Delsarte–Yudin bounds for 25 particles on the sphere S⁵ with the attractive–repulsive power law r³ − 5r

N = 25 classical particles lie on the unit sphere in ℝ⁶, and r is the chord between two. The energy E sums r³ − 5r over all 300 pairs, and E₀ is its minimum. Particles may coincide.

Bounds are rounded outwards (lower ones down, upper ones up). Gaps and the slack on the trial come from the printed bounds.

Write r³ − 5r as f(t), with t = x·y = 1 − r²/2. The zonal polynomials of S⁵ are P₁ = t, P₂ = (6t² − 1)/5, P₃ = (8t³ − 3t)/5, P₄ = (80t⁴ − 48t² + 3)/35, P₅ = (24t⁵ − 20t³ + 3t)/7, … By the addition theorem, each structure factor S_k = 1 + (2/25) Σ_pairs P_k(t) is a sum of squares. For h = Σ c_k P_k,
E = 312.5 c₀ − 12.5 h(1) + Σ_pairs (f − h) + 12.5 Σ_(k≥1) c_k S_k,
so E₀ ≥ 312.5 c₀ − 12.5 h(1) if h ≤ f and c₁, c₂, … ≥ 0. Numerically f = −3.89 − 0.405 P₁ + 1.89 P₂ + 0.619 P₃ + 0.343 P₄ + 0.225 P₅ + 0.161 P₆ + … The negative P₁ term rules out h = f.

Linear programs find h, and interval arithmetic proves h ≤ f. The dual optimum (uncertified) gives a particle w partners at each contact point t, and its first negative S_k shows the least degree worth trying next.
degree | t (w) with w ≥ 0.01 | f(t) | lower bound | next S_k ≤ −0.002 (k ≤ 14) | seconds
1 | 0.167 (24) | −4.303 | −1291.0 | S₂ = −3.0 | 0.01
2 | 0.363 (24) | −4.206 | −1261.7 | S₃ = −2.4 | 0.05
3 | 0.078 (14.9), 0.581 (9.1) | −4.286, −3.81 | −1231.5 | – | 0.04

The best of 300 descents has, numerically, 5 kinds of site (8 + 8 + 6 + 2 + 1), with t from −0.442 to 0.593. Its S_k start 6.4, 0.30, 0.23, 0.35, 0.38, 1.1. Its verified energy gives −1231.5 ≤ E₀ ≤ −1220.0. Random positions average −1166.5, so the correlation energy (the amount that the upper bound saves) is 53.5. Relative to the correlation energy, the gap is 133% at degree 1, 78% at 2 and 21% at 3.

A short certificate is exactly
h = −4.013 + 1.17 P₂ + 1.07 P₃,
with h ≤ f proved on 12 subintervals. It has h(1) = −1.773 against f(1) = 0, so E₀ ≥ −1231.9. Its slack on the trial is 11.9. From unrounded values, the S_k supply 62.3% of that, including S₂ (36.5%) and S₃ (25.8%). The table shares out the rest, assigning the trial's pairs to the nearest local minimum of f − h.
t | P₂, P₃ | f | h | pairs | share of slack
0.078 | −0.193, −0.046 | −4.286 | −4.288 | 145 | 33.6%
0.588 | 0.215, −0.028 | −3.791 | −3.791 | 155 | 4.1%

The same h gives E₀ ≥ −2.0065N² + 0.8865N for every N.
N | lower | upper
23 | −1041.1 | −1030.9
24 | −1134.5 | −1123.4
25 | −1231.9 | −1220.0
26 | −1333.4 | −1320.5
27 | −1438.9 | −1424.8